Searching for the best lower bound from a fixed number of operators: two N–H σ bonds and one lone pair of adenine with its N1–H12 bond stretched to 1.40 Å

Adenine (C₅H₅N₅, SMILES Nc1ncnc2[nH]cnc12, with its heavy atoms numbered from the left), with its N1–H12 bond stretched from 1.00 to 1.40 Å. Bond lengths in Å: N1–H11 1.00. We keep 6 electrons in 5 localized RHF/6-31G orbitals, and freeze the other 64. Filled in the mean field: 1 = σ(N1–H11), 2 = σ(N1–H12), 3 = p(N1). Empty: 4 = σ*(N1–H12), 5 = σ*(N1–H11).

Let a_p and b_p remove an up and a down electron from orbital p, and E_pq = a_p†a_q + b_p†b_q. Then H = Σ h_pq E_pq + ½ Σ (pq|rs) (E_pq E_rs − δ_qr E_ps) is defined by these rounded integrals, with h_pq = h_qp and (pq|rs) = (qp|rs) = (rs|pq). Any others are set to zero. That can drop small repulsion integrals, apart from their mean field, which we add to h. With that and the rounding, this H is only a model of the active space. Energies are in millihartree.
h11 = −3552, h22 = −3108, h33 = −3014, h44 = −2397, h55 = −2353, h12 = −191, h14 = −12, h15 = −483, h24 = −581, h25 = −5, h45 = 16
(11|11) = 775, (11|22) = 448, (11|33) = 540, (11|44) = 410, (11|55) = 684, (22|22) = 634, (22|33) = 490, (22|44) = 585, (22|55) = 414, (33|33) = 595, (33|44) = 438, (33|55) = 484, (44|44) = 612, (44|55) = 379, (55|55) = 673
(12|12) = 24, (13|13) = 52, (14|14) = 22, (15|15) = 167, (23|23) = 40, (24|24) = 172, (25|25) = 21, (34|34) = 19, (35|35) = 22, (45|45) = 17
(11|12) = 10, (11|14) = −16, (11|15) = 63, (11|24) = 138, (11|25) = 31, (11|45) = −7, (22|12) = 34, (22|14) = 30, (22|15) = 104, (22|24) = 66, (22|25) = −14, (22|45) = −9, (33|12) = 21, (33|14) = −2, (33|15) = 126, (33|24) = 142, (33|25) = −6, (33|45) = −21, (44|12) = 21, (44|14) = 25, (44|15) = 96, (44|24) = −7, (44|25) = −14, (44|45) = −9, (55|14) = −17, (55|15) = 5, (55|24) = 125, (55|25) = 28, (55|45) = −8
(12|14) = 20, (12|15) = 21, (12|24) = 16, (12|25) = 12, (12|45) = 12, (13|23) = 24, (13|34) = 11, (13|35) = 28, (14|15) = 6, (14|24) = −4, (14|25) = 10, (14|45) = 14, (15|24) = 55, (15|25) = −16, (15|45) = −15, (23|34) = 24, (23|35) = 10, (24|45) = −12, (25|45) = 16, (34|35) = 5

E₀ is the lowest energy of this finite-basis H for 6 electrons with total spin 0. ⟨H⟩ is linear in the moments γ_pq = ⟨E_pq⟩ and Γ(pq|rs) = ⟨E_pq E_rs⟩ − δ_qr γ_ps, the spin-free one- and two-electron reduced density matrices (RDMs). As H is real, we can take the state to be real, with γ_pq = γ_qp and Γ(pq|rs) = Γ(rs|pq) = Γ(qp|sr). Minimizing ⟨H⟩ over all values of the moments that meet a chosen set of necessary conditions is a semidefinite program, and gives a lower bound (the variational 2-RDM method, or bootstrap).

Our operators are the excitations E_pq, the triplet excitations M_pq = √6 b_p†a_q, the singlet pairs S_pq = b_q a_p + b_p a_q, the triplet pairs T_pq = √6 a_q a_p, the hole pairs S† and T†, and c_p = √2 a_p and c†. The square roots only clear fractions. Averaging a state over all directions of its spin leaves γ and Γ unchanged, so we always do so, for trial states too. Then γ and Γ determine the averages of our operators' products. Normal ordering gives
⟨E_pq†E_rs⟩ = δ_pr γ_qs + Γ(qp|rs)
⟨M_pq†M_rs⟩ = 3δ_pr γ_qs − Γ(qp|rs) − 2Γ(qs|rp)
⟨S_pq†S_rs⟩ = Γ(pr|qs) + Γ(ps|qr)
For holes, add 2δ_pq w_rs + 2δ_rs w_pq − δ_ps w_rq − δ_rq w_ps to each Γ(pq|rs), where w = δ − γ.

The N-representability conditions that we impose are:
- Sum rules, two for the number of electrons and one for the total spin: Σ γ_pp = 6, Σ_r Γ(pq|rr) = 5γ_pq and Σ_r Γ(pr|rq) = −γ_pq.
- Box bounds: 0 ≤ γ_pp ≤ 2, 0 ≤ Γ(pp|qq) ≤ 4, and any other γ is within ±1 and Γ within ±2.
- ⟨A†A⟩ ≥ 0 for each single operator A above.
- The square O†O has ⟨O†O⟩ ≥ 0 for every real combination O of the operators in a chosen basis, so that their moment matrix ⟨A†B⟩ is positive semidefinite. It has a block for each type of operator, and the constant 1 counts as type E. Complete blocks give the P (S, T), Q (S†, T†) and G (E, M) conditions.

This H is small enough to diagonalize, so we do that first. To make a trial state, we take the main kets of the exact lowest state, and optimize and round their amplitudes. This trial state, which we don't normalize, gives an upper bound. In its kets, pq creates the singlet pair a_p†b_q† + a_q†b_p†, and pp creates a_p†b_p†.
ψ = 200|11 22 33⟩ − 31|11 33 44⟩ − 16|22 33 55⟩ − 5|15 24 33⟩ − 3|11 22 44⟩ − 3|11 24 33⟩ − 3|12 33 44⟩ − 3|12 33 55⟩ + 3|33 44 55⟩ − 2|11 22 55⟩ − 2|11 33 55⟩ − 2|14 25 33⟩ − 2|22 33 44⟩ − |22 33 45⟩
Its energy is U ≈ −11710.313, and its correlation energy, counted from its first ket, is 46. The orbitals hold 1.98, 1.95, 2.00, 0.05 and 0.02 electrons. By the gap we mean U minus the lower bound, and by a gain or loss a rise or fall of the lower bound. We also solve with complete blocks beforehand, and use that bound and E₀ to judge our progress and decide when to stop.

We start with the operators that come nearest to annihilating ψ, those whose ⟨A†A⟩ in ψ is under 0.3 times its average over all states with this number and spin:
Block E: all but the constant, E11, E22, E33, E41, E42, E43, E51, E52 and E53
Block M: all but M41, M42, M43, M51, M52 and M53
Block S: all but S11, S12, S13, S22, S23 and S33
Block S†: all but S44†, S45† and S55†
Block T: all but T12, T13 and T23
Block T†: all but T45†
Block c: c4, c5
Block c†: c1†, c2†, c3†
The bound is then −12898.

We may add 15 operators, and want the smallest gap. We first choose them greedily. At each step we look for single operators or small groups that would rule out the current minimizer, and shortlist them, mainly by cheap estimates that use ψ. We try each candidate by solving again, and keep the one that raises the bound most per operator. Those that we show or work through are picked afterwards: the winner, and a sample that favours large gains and violations. Choices are made before rounding, and ties or very near ties are broken arbitrarily. Gains, losses and computed bounds follow from the rounded gaps, so a very small gain or loss shows as zero. Moments, matrix entries, weights and other diagnostics are each rounded from unrounded values, so they can disagree in the last digits, or show as zero when small. Numbers are computed in floating point unless they are called proved. Proved bounds are rounded outwards, and the windows between them come from the printed numbers, as do percentages. By the minimizer we mean the optimal moments, taken near their analytic centre if they aren't unique.

The dual solution is a certificate: it writes ⟨H⟩ as the bound plus nonnegative terms, such as weighted squares. A term's slack is its value in ψ, so the slacks add up to the gap and show where the bound, or ψ, falls short. In a tight certificate, an operator's square can therefore have a large weight only if the operator nearly annihilates ψ. A certificate's split into squares isn't unique, so squares that we quote in different places can come from different splits.

Step 1. The gap is 1188. We try 35 candidates, and show 9.
Terms with most slack, taking at most one from each block: 167(2 + Γ(15|15)) has 307; 172(2 + Γ(24|24)) has 292.
(a) The minimizer has Γ(14|24) = 2 (0.03 in ψ; coefficient −8 in ⟨H⟩, counting every term with this moment) and Γ(14|25) = −2 (0.01 in ψ; coefficient 20 in ⟨H⟩). For A = M14, B = M15 and C = M42,
⟨A†A⟩ = 3γ44 − 2Γ(11|44) − Γ(14|41) = 0
⟨A†B⟩ = 3γ45 − 2Γ(11|45) − Γ(14|51) = 0, ⟨B†B⟩ = 3γ55 − 2Γ(11|55) − Γ(15|51) = 0
⟨A†C⟩ = −3Γ(14|24) = −6, ⟨B†C⟩ = −2Γ(14|25) − Γ(15|24) = 6, ⟨C†C⟩ = 3γ22 − 2Γ(22|44) − Γ(24|42) = 6
So O = A − B + C has ⟨O†O⟩ = −18, against 5.6 in ψ.
Adding M42 would constrain Γ(24|24), Γ(15|24), Γ(14|25) and Γ(14|24), whose box-bound terms have slack 292 + 211 + 40 + 16 = 559. It gains 395.
(b) The minimizer has Γ(14|15) = −2 (−0.01 in ψ; coefficient 12 in ⟨H⟩) and Γ(15|15) = −2 (−0.16 in ψ; coefficient 167 in ⟨H⟩). For A = M14, B = M15 and C = M51,
⟨A†A⟩ = 3γ44 − 2Γ(11|44) − Γ(14|41) = 0
⟨A†B⟩ = 3γ45 − 2Γ(11|45) − Γ(14|51) = 0, ⟨B†B⟩ = 3γ55 − 2Γ(11|55) − Γ(15|51) = 0
⟨A†C⟩ = −3Γ(14|15) = 6, ⟨B†C⟩ = −3Γ(15|15) = 6, ⟨C†C⟩ = 3γ11 − 2Γ(11|55) − Γ(15|51) = 6
So O = A + B − C has ⟨O†O⟩ = −18, against 5.0 in ψ.
Adding M51 would constrain Γ(15|15), Γ(15|24), Γ(15|25), Γ(14|25) and Γ(14|15), whose box-bound terms have slack 307 + 211 + 63 + 40 + 24 = 645. It gains 466.
Gains from other candidates: E43 → 61; E51 → 604; M41 → 265; S11 → 384; S22 → 351; S55† → 466; T13 → 2.
We keep E51, which moves an electron from σ(N1–H11) to σ*(N1–H11).

Step 2. The gap is 584. We try 28 candidates, and show 14.
Slack in each block or other part of the certificate, leaving out any that rounds to zero: box bounds 536, E 31, M 6, S 4, S† 5, T† 2.
Terms with most slack: 172(2 + Γ(24|24)) has 292.
(a) The minimizer has Γ(14|24) = 2 (0.03 in ψ; coefficient −8 in ⟨H⟩) and Γ(34|34) = −2 (−0.03 in ψ; coefficient 19 in ⟨H⟩). For A = S12†, B = S33† and C = S44†,
⟨A†A⟩ = 2 − γ11 − γ22 + Γ(11|22) + Γ(12|21) = 0.00
⟨A†B⟩ = 2Γ(13|23) = 0.00, ⟨B†B⟩ = 4 − 4γ33 + 2Γ(33|33) = 0.00
⟨A†C⟩ = 2Γ(14|24) = 4, ⟨B†C⟩ = 2Γ(34|34) = −4, ⟨C†C⟩ = 4 − 4γ44 + 2Γ(44|44) = 3.92
So O = A − B − C has ⟨O†O⟩ = −12, against 3.7 in ψ.
Adding S44† would constrain Γ(24|24), Γ(14|14), Γ(34|34) and Γ(14|24), whose box-bound terms have slack 292 + 44 + 37 + 16 = 389. It gains 390.
(b) The minimizer has Γ(14|24) = 2 (0.03 in ψ; coefficient −8 in ⟨H⟩), γ22 = 1.98, γ44 = 0.02, Γ(14|41) = −0.02 and Γ(24|42) = 0.02. For O = E14 − 0.6 E42,
⟨O†O⟩ = [γ44 + Γ(14|41)] + 0.36[γ22 + Γ(24|42)] − 1.2Γ(14|24) = 0.00 + 0.72 − 2.40 = −1.68, against 0.67 in ψ.
Adding E42 would constrain Γ(24|24) and Γ(14|24), whose box-bound terms have slack 292 + 16 = 308. It gains 322.
(c) The minimizer has Γ(24|33) = −2.00 (−0.05 in ψ; coefficient 284 in ⟨H⟩), γ33 = 2.00 and Γ(33|33) = 2.00. For O = E24 + 0.4 E33,
⟨O†O⟩ = [γ44 + Γ(24|42)] + 0.16[γ33 + Γ(33|33)] + 0.8Γ(24|33) = 0.04 + 0.64 − 1.60 = −0.92, against 0.65 in ψ.
Adding E33 gains 2.
Gains from other candidates: E22 → 2; E41 → 99; M41 → 105; M42 → 345; M51 → 41; M53 → 63; S12 → 60; S22 → 331; S33 → 99; S55† → 92; T23 → 1.
We keep S44†, which puts a singlet pair into σ*(N1–H12). To see why S22† and S44† go together, note that S22†|11 33 44⟩ = S44†|11 22 33⟩. These kets have amplitudes −31 and 200 in ψ, so they cancel in S22† + 0.15 S44†. Its square averages to 0.00057 in ψ, against 0.094 for S22† alone. The new certificate has S44† in the square of S22† + 0.25 S44† + 0.13 S11† + 0.11 S33† + …, with weight 169, and its cross terms with S44† supply all of the coefficient 172 of Γ(24|24) in ⟨H⟩.

In tables, O combines the new operators, and perhaps some already in the basis, so that its square has a negative average at the minimizer.

Steps 3 to 12, showing only what we keep:
step | gap | add | O | ⟨O†O⟩ | in ψ | gain
3 | 194.1 | S55† | S33† + 0.6 S55† | −3.4 | 1.4 | 92.4
4 | 101.7 | S45† | S33† + 0.8 S45† | −5.2 | 1.2 | 68.6
5 | 33.1 | E42 | E15 + 0.2 E42 | −0.088 | 0.063 | 23.9
6 | 9.24 | S22 | S44 + 0.2 S22 | −0.032 | 0.011 | 2.56
7 | 6.68 | S11 | S55 + 0.1 S11 | −0.020 | 0.0041 | 1.59
8 | 5.09 | E11 | E24 + 0.9 E15 + 0.2 E42 + 0.13 E51 + 0.05 E11 | −0.0068 | 0.0070 | 0.56
9 | 4.53 | S12 | S55 − 0.7 S45 + 0.1 S11 − 0.1 S12 | −0.010 | 0.0071 | 0.59
10 | 3.94 | S33 | S55 + 0.6 S44 + 0.1 S11 + 0.1 S22 − 0.05 S12 + 0.04 S33 | −0.0063 | 0.0029 | 0.37
11 | 3.57 | M42, M51 | M15 + M24 − 0.2 M42 − 0.1 M51 | −0.10 | 0.010 | 0.74
12 | 2.828 | E22 | E11 − E22 − E44 + 0.9 E55 + 0.5 E45 + 0.4 E21 | −0.0036 | 0.0063 | 0.700

With 13 operators added, the bound is −11712.441 and the gap is 2.128. We stop here, because the gap is already small enough. From now on we allow only 13 operators, instead of 15.

Later choices can make earlier ones redundant, so we next try swaps. We take out each of the added operators in turn, try up to 20 likely others in its place, and list the best of them. For up to seven rounds we make the best swap, unless it gains very little. After the first round, a table may show only the best swap and a random sample of the others.

Swap 1. The gap is 2.128.
Slack by part: E 1.30, M 0.31, S 0.20, S† 0.27, T† 0.05.
take out | gap without it | put in | gap then
E11 | 2.847 | 1 | 2.514
E22 | 2.828 | 1 | 2.306
E42 | 26.21 | M52 | 24.95
E51 | 14.23 | E52 | 14.16
M42 | 3.10 | E41 | 2.924
M51 | 2.934 | E41 | 2.701
S11 | 3.01 | E52 | 2.575
S12 | 2.583 | E52 | 2.120
S22 | 2.840 | E52 | 2.495
S33 | 2.488 | E41 | 2.174
S44† | 3.53 | E52 | 3.27
S45† | 2.469 | E41 | 2.234
S55† | 3.07 | E41 | 2.761
Without S12, the minimizer has Γ(15|42) = 0.0209 (0.0180 in ψ; coefficient 110 in ⟨H⟩) and Γ(15|15) = −0.171 (−0.159 in ψ; coefficient 167 in ⟨H⟩). For A = E15, B = E24, C = E51 and D = E52,
⟨A†A⟩ = γ55 + Γ(15|51) = 0.01862
⟨A†B⟩ = Γ(15|42) = 0.0209, ⟨B†B⟩ = γ44 + Γ(24|42) = 0.0544
⟨A†C⟩ = Γ(15|15) = −0.1706, ⟨B†C⟩ = Γ(15|24) = −0.086, ⟨C†C⟩ = γ11 + Γ(15|51) = 1.98
⟨A†D⟩ = Γ(15|25) = 0.049, ⟨B†D⟩ = Γ(24|25) = −0.007, ⟨C†D⟩ = γ12 + Γ(15|52) = 0.01, ⟨D†D⟩ = γ22 + Γ(25|52) = 1.93
So O = A − 0.3B + 0.07C − 0.03D has ⟨O†O⟩ = −0.0010, against 0.00093 in ψ.
We swap S12 for E52.

Swap 2. The gap is 2.120.
Terms with most slack: the square of E11 − 0.98 E22 + 0.97 E55 − 0.93 E44 + … with weight 78 has 0.5; the square of M55 + 0.9 M11 + 0.62 M15 − 0.18 M12 + … with weight 65 has 0.22.
take out | gap without it | put in | gap then
E51 | 14.31 | S12 | 14.16
M42 | 3.04 | E41 | 2.772
M51 | 2.975 | E41 | 2.613
S22 | 2.592 | E41 | 2.213
S33 | 2.357 | E41 | 1.933
S55† | 3.27 | E41 | 2.806
We swap S33 for E41.

Swap 3. The gap is 1.933.
take out | gap without it | put in | gap then
E11 | 3.20 | 1 | 2.576
E22 | 3.16 | 1 | 2.240
E41 | 2.357 | S33 | 2.120
E42 | 25.09 | M52 | 24.75
E51 | 14.43 | S33 | 14.28
E52 | 2.557 | M52 | 2.106
M42 | 3.02 | S33 | 2.772
M51 | 2.894 | S33 | 2.613
S11 | 2.310 | 1 | 2.150
S22 | 2.386 | S33 | 2.213
S44† | 40.8 | S33 | 3.34
S45† | 21.87 | S33 | 2.140
S55† | 46.0 | S33 | 2.806
These swaps would gain very little, if anything, so we stop.

A greedy search favours the blocks that it has already opened. So for each block that lacks more than 5 operators at the start, we also try filling it first, and using the others only once it stops gaining. In both stages we undo any last steps that gain little per operator. These are the operators picked, with the gap after each:
Block E first: E51 → 584; E42 → 261.9; E41 → 183.4; E53 → 122.3; E52 → 80.9; E43 → 46.0; E11 and E22 → 40.3; S44† → 18.62; S55† → 5.62; S45† → 3.91; M42 and M51 → 2.594.
Block M first: M51 → 722; M42 → 400; M41 → 206.3; M53 → 144.6; M52 → 88.2; M43 → 51.2; E42 → 26.49; E51 → 16.96; S55† → 10.38; S11 → 7.87; S44† → 5.70; E11 and E22 → 2.961.
Block S first: we end with the same operators as the greedy search.
We also try a beam search, with a tighter shortlist. It extends each basis by only its most promising candidates, and keeps the best four such bases of each size, counting those with equal gaps as one. It picks these, with the gap after each: E51 → 584; S44† → 194.1; S55† → 101.7; S45† → 33.1; E42 → 9.24; E11 and E22 → 4.78; E52 → 4.43; E41 → 3.97; M42 and M51 → 2.675; S11 and S22 → 1.933.

We can also work downwards, by completing blocks and then repeatedly dropping the new operators that the certificate needs least, until few enough are left:
blocks completed | new operators | gap with them all | left after pruning | gap
all | 34 | 1.374 | E11, E22, E42, E51, E52, M42, M51, S11, S12, S22, S33, S45†, S55† | 3.27

The best choice that we kept is E11, E22, E41, E42, E51, E52, M42, M51, S11, S22, S44†, S45† and S55†, with a gap of 1.933 against the greedy 2.128. It has 11 operators in common with the greedy choice.

Completing every block, which gives all of P, Q and G, would leave a gap of 1.374. Adding the T1 and T2 conditions as well, ⟨O†O + OO†⟩ ≥ 0 for every cubic O, would leave 0.291.

The sum-of-squares certificate for the conditions that we chose, rounded to rational numbers and verified in exact arithmetic, proves E₀ ≥ −11712.246. These are some of its main squares:
weight | operator | slack
506 | E15 + 0.13 E24 − 0.11 E25 + 0.09 E51 + … | 0.14
296 | E24 − 0.21 E44 + 0.19 E11 + 0.18 E55 + … | 0.21
90 | M55 + 0.97 M11 + 0.62 M15 + 0.55 M44 + … | 0.10
71 | E55 + 0.97 E11 − 0.97 E22 − 0.9 E44 + … | 0.38
53 | M24 − 0.19 M22 + 0.16 M14 − 0.15 M42 + … | 0.08
44 | S11† + 0.4 S22† + 0.37 S15† + 0.19 S24† + … | 0.03
Note that E15|22 33 55⟩ = E51|11 22 33⟩. These kets have amplitudes −16 and 200 in ψ, so they cancel in E15 + 0.08 E51. Its square averages to 0.0036 in ψ, against 0.016 for E15 alone.
The sum E11 + E55 counts the electrons in σ(N1–H11) and σ*(N1–H11) together, and that number fluctuates much less than its parts: its variance is 0.0021 in ψ, against 0.029 for E11 alone.
Since M15 puts an electron into the nearly full σ(N1–H11), it nearly annihilates ψ, and its square averages to only 0.040 there.

With the trial state, we have proved −11712.246 ≤ E₀ ≤ −11710.313, a window of 1.933, or 4.2% of ψ's correlation energy. Our earlier diagonalization gave E₀ ≈ −11710.603, so the lower bound is off by 1.643 and the upper by 0.290.